Where Temple's bound loses for ¹A₁, ³A₁ and ³B₂ in LiHe₂H⁶⁺ (75° rhombus, R = 1.25 bohr)

Two electrons move in the continuum around fixed nuclei: Li, He(1), H and He(2) go round a rhombus of side R, whose angle at Li is 75°, where R = 1.25. In atomic units Ĥ = h₁ + h₂ + 1/r₁₂, with h = −∇²/2 − 3/r_Li − 2/r_He(1) − 1/r_H − 2/r_He(2). Energies omit the nuclear repulsion, 2·2/1.25 + 2·6/1.25 + 4/1.522 + 3/1.983 ≈ 16.941. The point group is C2v, with Li at (0, 0, 0.74), He(1) at (0, 0.76, −0.25), H at (0, 0, −1.24) and He(2) at (0, −0.76, −0.25). In each of the sectors ¹A₁ (totally symmetric), ³A₁ and ³B₂ (transforming like y), the levels are E₀ ≤ E₁ ≤ …, with each multiplet counted once. How is a trial function's residual spread over kinetic energy, and what does weighting it gain?

Bounds are rounded outwards (lower ones and ρ down, upper ones up), and gaps and percentages come from the printed numbers. Gaps, w and w·m are rounded up, and shares of ‖r‖² down.

Certified lower bounds on the levels of h include −8.421 (1a₁), −6.405 (2a₁), −5.905 (1b₂), −4.034 (3a₁), −3.675 (4a₁) and −3.527 (2b₂). Their sums bound the levels of Ĥ, as the repulsion is positive. Bazley's projection, 1/r₁₂ ≥ (Q r₁₂ Q)⁻¹ with Q spanned by the pairs of 39 orbitals, restores part of it:

sector | some low configurations without repulsion | Bazley's E₀ ≥ | Bazley's E₁ ≥
¹A₁ | (1a₁)² −16.842, 1a₁ 2a₁ −14.826, (2a₁)² −12.810 | −15.442 | −13.655
³A₁ | 1a₁ 2a₁ −14.826, 1a₁ 3a₁ −12.455, 1a₁ 4a₁ −12.096 | −14.043 | −11.835
³B₂ | 1a₁ 1b₂ −14.326, 2a₁ 1b₂ −12.310, 1a₁ 2b₂ −11.948 | −13.549 | −11.601

For a normalized ψ of K symmetrized correlated Gaussians, λ = ⟨Ĥ⟩ is an upper bound and r = (Ĥ − λ)ψ is the residual. If λ < ρ ≤ E₁, then (Ĥ − E₀)(Ĥ − ρ) ≥ 0, which gives Temple's E₀ ≥ λ − ‖r‖²/(ρ − λ). Even with half its kinetic energy, h is certified to stay above −14.3. So with T the electrons' kinetic energy and any s > 0, Ĥ + c ≥ (T + s)/2 for c = 28.6 + s/2. Dividing the product by Ĥ + c discounts the residual's short wavelengths, and gives the weighted bound E₀ ≥ λ − μ(ρ + c)/(ρ − λ) for a certified μ ≥ 2⟨r|(T + s)⁻¹|r⟩. Both norms are rounded up far enough to cover the rounding of λ.

Both norms come from m(t) = ⟨r|exp(−tT)|r⟩, in which kinetic energies above about 1/t are damped: ‖r‖² = m(0), and μ must be at least 2∫exp(−st)m(t)dt over t > 0. That integrand is convex, so trapezoids overestimate it, and any μ ≥ Σ w·m will do. The weight w is exp(−st) times the lengths of the intervals beside t, with 2/s for the unbounded one. Each sector's first table has m for several bases, and that sum for the largest, all rounded up. Its second compares some smaller bases' gaps with their error, estimated by the height δ of their λ above the best one.

¹A₁ has ρ = −13.655, s = 5 and c = 31.1:

t | m, K = 16 | m, K = 64 | m, K = 256 | w | w·m
0 | 9.11 | 1.92 | 0.351 | 1.00×10⁻⁶ | 3.51×10⁻⁷
1×10⁻⁶ | not computed | not computed | 0.0281 | 5.00×10⁻⁶ | 1.41×10⁻⁷
5×10⁻⁶ | not computed | not computed | 0.00904 | 1.90×10⁻⁵ | 1.72×10⁻⁷
2×10⁻⁵ | not computed | 0.292 | 0.00350 | 9.50×10⁻⁵ | 3.33×10⁻⁷
0.0001 | 3.22 | 0.113 | 0.00134 | 0.000480 | 6.44×10⁻⁷
0.0005 | 1.31 | 0.0395 | 0.000487 | 0.00190 | 9.26×10⁻⁷
0.002 | 0.541 | 0.0134 | 0.000180 | 0.00941 | 1.70×10⁻⁶
0.01 | 0.156 | 0.00371 | 4.71×10⁻⁵ | 0.0457 | 2.16×10⁻⁶
0.05 | 0.0356 | 0.000700 | 7.72×10⁻⁶ | 0.148 | 1.15×10⁻⁶
0.2 | 0.00516 | 9.25×10⁻⁵ | 7.62×10⁻⁷ | 0.203 | 1.55×10⁻⁷

The sum is at most 7.74×10⁻⁶. With μ = 7.74×10⁻⁶ and λ = −15.3566783 the gap is 7.74×10⁻⁶·17.445/1.7016783 ≤ 0.0000794, against Temple's 0.351/1.7016783 ≤ 0.207. So E₀ ∈ [−15.3567577, −15.3566783].

K | λ | δ | ‖r‖² | μ | Temple gap/δ | weighted gap/δ
4 | −15.192 | 0.165 | 24.7 | 0.268 | 97 | 18
8 | −15.313 | 0.0437 | 16.1 | 0.0870 | 222 | 21
16 | −15.345 | 0.0117 | 9.11 | 0.0235 | 461 | 21
32 | −15.3546 | 0.00208 | 4.96 | 0.00486 | 1403 | 24
64 | −15.35643 | 0.000248 | 1.92 | 0.000615 | 4550 | 25

³A₁ has ρ = −11.835, s = 5 and c = 31.1:

t | m, K = 16 | m, K = 64 | m, K = 256 | w | w·m
0 | 9.01 | 2.23 | 0.350 | 1.00×10⁻⁶ | 3.50×10⁻⁷
1×10⁻⁶ | not computed | not computed | 0.0352 | 5.00×10⁻⁶ | 1.76×10⁻⁷
5×10⁻⁶ | not computed | not computed | 0.0136 | 1.90×10⁻⁵ | 2.59×10⁻⁷
2×10⁻⁵ | not computed | 0.325 | 0.00535 | 9.50×10⁻⁵ | 5.09×10⁻⁷
0.0001 | 3.24 | 0.0960 | 0.00182 | 0.000480 | 8.74×10⁻⁷
0.0005 | 1.16 | 0.0326 | 0.000645 | 0.00190 | 1.23×10⁻⁶
0.002 | 0.482 | 0.0133 | 0.000247 | 0.00941 | 2.33×10⁻⁶
0.01 | 0.162 | 0.00402 | 6.07×10⁻⁵ | 0.0457 | 2.78×10⁻⁶
0.05 | 0.0357 | 0.000689 | 9.82×10⁻⁶ | 0.148 | 1.46×10⁻⁶
0.2 | 0.00514 | 8.70×10⁻⁵ | 1.05×10⁻⁶ | 0.203 | 2.14×10⁻⁷

The sum is at most 1.02×10⁻⁵. With μ = 1.02×10⁻⁵ and λ = −14.0289744 the gap is 1.02×10⁻⁵·19.265/2.1939744 ≤ 0.0000896, against Temple's 0.350/2.1939744 ≤ 0.160. So E₀ ∈ [−14.0290640, −14.0289744].

K | λ | δ | ‖r‖² | μ | Temple gap/δ | weighted gap/δ
4 | −13.915 | 0.114 | 21.9 | 0.189 | 92 | 15
8 | −13.981 | 0.0480 | 13.8 | 0.0739 | 134 | 14
16 | −14.017 | 0.0120 | 9.01 | 0.0230 | 344 | 17
32 | −14.0269 | 0.00207 | 4.69 | 0.00464 | 1034 | 20
64 | −14.02872 | 0.000254 | 2.23 | 0.000613 | 4002 | 21

³B₂ has ρ = −11.601, s = 5 and c = 31.1:

t | m, K = 16 | m, K = 64 | m, K = 256 | w | w·m
0 | 8.60 | 2.05 | 0.320 | 1.00×10⁻⁶ | 3.20×10⁻⁷
1×10⁻⁶ | not computed | not computed | 0.0371 | 5.00×10⁻⁶ | 1.86×10⁻⁷
5×10⁻⁶ | not computed | not computed | 0.0114 | 1.90×10⁻⁵ | 2.17×10⁻⁷
2×10⁻⁵ | not computed | 0.344 | 0.00429 | 9.50×10⁻⁵ | 4.08×10⁻⁷
0.0001 | 3.51 | 0.0947 | 0.00132 | 0.000480 | 6.34×10⁻⁷
0.0005 | 1.19 | 0.0317 | 0.000461 | 0.00190 | 8.76×10⁻⁷
0.002 | 0.424 | 0.0123 | 0.000188 | 0.00941 | 1.77×10⁻⁶
0.01 | 0.145 | 0.00366 | 5.85×10⁻⁵ | 0.0457 | 2.68×10⁻⁶
0.05 | 0.0330 | 0.000717 | 1.01×10⁻⁵ | 0.148 | 1.50×10⁻⁶
0.2 | 0.00426 | 7.84×10⁻⁵ | 1.06×10⁻⁶ | 0.203 | 2.16×10⁻⁷

The sum is at most 8.81×10⁻⁶. With μ = 8.81×10⁻⁶ and λ = −13.5350925 the gap is 8.81×10⁻⁶·19.499/1.9340925 ≤ 0.0000889, against Temple's 0.320/1.9340925 ≤ 0.166. So E₀ ∈ [−13.5351814, −13.5350925].

K | λ | δ | ‖r‖² | μ | Temple gap/δ | weighted gap/δ
4 | −13.370 | 0.165 | 21.2 | 0.249 | 73 | 17
8 | −13.491 | 0.0441 | 13.8 | 0.0821 | 166 | 19
16 | −13.524 | 0.0111 | 8.60 | 0.0212 | 403 | 19
32 | −13.5332 | 0.00189 | 5.11 | 0.00446 | 1399 | 24
64 | −13.53485 | 0.000243 | 2.05 | 0.000585 | 4362 | 24

At most 2.72 m(t) of ‖r‖² can lie at kinetic energies T < 1/t, so the rest lies higher. That share is shown for the largest basis, using a lower bound on its ‖r‖². The table also gives the factors by which the error and the two norms fall as K grows, and the enclosure's width relative to the ionization energy (the ion's ground energy, from a separate trial function, less this level's upper bound: −8.418 + 15.356 = 6.938 for ¹A₁, −8.418 + 14.028 = 5.610 for ³A₁, −8.418 + 13.535 = 5.117 for ³B₂).

sector | share of ‖r‖² | K | δ falls by | μ by | ‖r‖² by | width | seconds for the largest basis
¹A₁ | 1 − 2.72·0.0281/0.350 ≥ 78% at T > 1000000 | 16 → 64 | 47 | 38 | 4.7 | 0.0011% | 49
³A₁ | 1 − 2.72·0.0352/0.349 ≥ 72% at T > 1000000 | 16 → 64 | 47 | 38 | 4.0 | 0.0016% | 54
³B₂ | 1 − 2.72·0.0114/0.319 ≥ 90% at T > 200000 | 16 → 64 | 46 | 36 | 4.2 | 0.0017% | 55